Gap of a valence-bond solid of spins 2, 1, 3/2 and 5/2

An infinite chain repeats the sites A, B, C, D, of spins 2, 1, 3/2, 5/2. H = Σhᵢ has 2P(3) on AB, P(5/2) on BC, 4P(3) + 4P(4) on CD and 4P(5/2) + 4P(7/2) + 4P(9/2) on DA, where P(J) projects two neighbours on total spin J. Bound the bulk gap Δ.

All bounds are rounded outwards (lower ones down, upper ones up). The percentage width comes from the printed bounds, as does the percentage after “at least”, which is rounded down.

The ground state Ω has n = 1, 1, 2, 3 spin-½ singlets on AB, BC, CD, DA, which caps J at 2, 3/2, 2, 3/2, and is unique by the AKLT argument. With x = Sᵢ·Sᵢ₊₁:
AB: J = 1, 2, 3 has x = −3, −1, 2, so h = 2(x + 3)(x + 1)/15
BC: J = 1/2, 3/2, 5/2 has x = −5/2, −1, 3/2, so h = (2x + 5)(x + 1)/20
CD: J = 1, 2, 3, 4 has x = −21/4, −13/4, −1/4, 15/4, so h = −(4x + 21)(4x + 13)(x − 5)/315
DA: J = 1/2, 3/2, 5/2, 7/2, 9/2 has x = −7, −11/2, −3, 1/2, 5, so h = (x + 7)(2x + 11)(6x² − 41x + 75)/1260

Upper bounds. The single mode ΣuᵢSᵢᶻΩ is orthogonal to Ω. Sᵢᶻ raises a bond's total spin J by at most 1, so the bond costs K|uᵢ − uᵢ₊₁|², with K the product of the top J's probability, the mean squared matrix element and the first penalty. Correlations are ⟨SᵢᶻSⱼᶻ⟩ = (Sᵢ+1)(Sⱼ+1)/3 times −n/(n+2) for each bond between.
bond | J: probability | squared element | K | −n/(n+2)
AB | 1: 1/2, 2: 1/2 | 2 → 3: 14/45 | 14/45 | −1/3
BC | 1/2: 4/9, 3/2: 5/9 | 3/2 → 5/2: 3/10 | 1/6 | −1/3
CD | 1: 9/16, 2: 7/16 | 2 → 3: 32/45 | 56/45 | −1/2
DA | 1/2: 8/15, 3/2: 7/15 | 3/2 → 5/2: 6/5 | 56/25 | −3/5
For uᵢ = (−1)ⁱ a cell has energy 3566/225 and squared norm 1993/87, so Δ ≤ 0.692. Multiplying uᵢ by 1, 4, 2, 0 on A, B, C, D changes these to 4724/225 and 3767/87, so Δ ≤ 0.485. Optimizing a plane wave that alters Ω's matrix-product tensors on 1, 2, 3 sites (19, 66, 254 parameters, 0.2 s) gives Δ ≤ 0.448, 0.405, 0.399 at a phase per cell of 0. On 2 sites, waves with Sᶻ = 0, 1, 2 give 0.405, 0.405, 1.20.

On three sites the penalized spins of the two bonds overlap by 6j symbols. The lowest sectors of h₁ + h₂ with several states in which both bonds can be penalized:
sites | total spin | bond spins | overlaps | least nonzero level
ABC | 3/2 | 3 × 5/2 | [[√2/10]] | 25E² − 75E + 49 = 0, E = (15 − √29)/10
ABC | 5/2 | 3 × 5/2 | [[√3/5]] | 4/5
ABC | 7/2 | 3 × 5/2 | [[√10/5]] | 5E² − 15E + 6 = 0, E = (15 − √105)/10
BCD | 2 | 5/2 × 3 | [[√3/5]] | 25E² − 125E + 88 = 0, E = (25 − √273)/10
BCD | 3 | 5/2 × 3,4 | [[3√5/10,√7/14]] | (E − 4)(35E² − 175E + 72) = 0, E = 0.4524
BCD | 4 | 5/2 × 3,4 | [[√3/2,1/2]] | 4
CDA | 1 | 3 × 5/2 | [[√3/5]] | 25E² − 200E + 352 = 0, E = (20 − 4√3)/5
CDA | 2 | 3,4 × 5/2,7/2 | [[13√14/70,3√42/70], [3√30/70,√10/70]] | 875E⁴ − 14000E³ + 75360E² − 154880E + 86016 = 0, E = 0.8624
CDA | 3 | 3,4 × 5/2,7/2,9/2 | [[11√42/140,13√105/210,√210/84], [3√30/28,5√3/42,√6/84]] | (E − 4)(E − 8)(1225E² − 9800E + 18048) = 0, E = (140 − 4√97)/35
DAB | 3/2 | 5/2 × 3 | [[√3/5]] | 8/5
DAB | 5/2 | 5/2,7/2 × 3 | [[9√7/35], [√70/35]] | (E − 4)(25E² − 150E + 96) = 0, E = (15 − √129)/5
DAB | 7/2 | 5/2,7/2,9/2 × 3 | [[3√14/14], [8√21/63], [√6/18]] | 4
DAB | 9/2 | 7/2,9/2 × 3 | [[√66/9], [√15/9]] | 4
Over all sectors, listed or not, the nonzero levels are at least 0.4753 on ABC; 0.4523 on BCD; 0.8623 on CDA; 0.7284 on DAB. As H² ≥ Σ(hᵢ + hᵢ₊₁)² − Σhᵢ², and h² is at most its largest weight times h, H² ≥ γH holds with γ, set by CD, equal to 0.4523 + 0.8623 − 4, which is not positive.

Lower bounds. Let εₘ be the least nonzero level of m consecutive terms with open ends. Terms more than 1 apart commute, so their products are ≥ 0, and ‖h‖ ≤ 4. Squaring the block and adding its translates, as Knabe did, then gives Δ ≥ (mεₘ − 4)/(m − 1), which no length below makes positive. More flexibly, a semidefinite program makes Σᵢⱼhᵢhⱼ/(m − |i − j|) − γΣhᵢ/m + Y⊗1 − 1⊗Y ≥ 0 on the block, where Y acts on the excited states of m − 1 terms, within each total spin. Over all translates Y cancels and only distant products are missing, so H² ≥ γH and Δ ≥ γ.
m | largest matrix | εₘ ≥ | its total spin and sites | unknowns in Y | γ | seconds
2 | 4 | 0.4523 | 3, BCD | 7 | fails (≈ −1.0) | 0.07
3 | 11 | 0.4212 | 2, ABCD | 79 | 0.178 | 0.3
4 | 48 | 0.4346 | 7/2, DABCD | 911 | 0.375 | 1
5 | 206 | 0.4389 | 2, CDABCD | – | not run | 0.4

What mattered at m = 4. Each version of that inequality is limited by a worst block state (uncertified), whose products at distance 0, 1, … add up to about the best γ, in units of its energy. With Y = 0 it has 4, 27, 40, 29% of its energy on successive terms, whereas Y forces equal shares, on average over where the block starts.
version | % of its energy in the leading parts of h | products by distance | γ
Y = 0 | CD(3): 37, DA(5/2): 27, BC(5/2): 27, AB(3): 4, the rest: 5 | 3.112, −3.481, 0.290, 0.002 | none
no products beyond distance 1 | BC(5/2): 29, DA(5/2): 25, CD(3): 22, AB(3): 20, the rest: 4 | 2.719, −2.790 | none
full | BC(5/2): 52, AB(3): 19, DA(5/2): 14, CD(3): 14, the rest: 1 | 2.056, −1.870, 0.181, 0.008 | 0.375

So 0.375 ≤ Δ ≤ 0.399, a width of 6.0% of the upper bound. The bound from the best explicit u above is too high by at least 21%.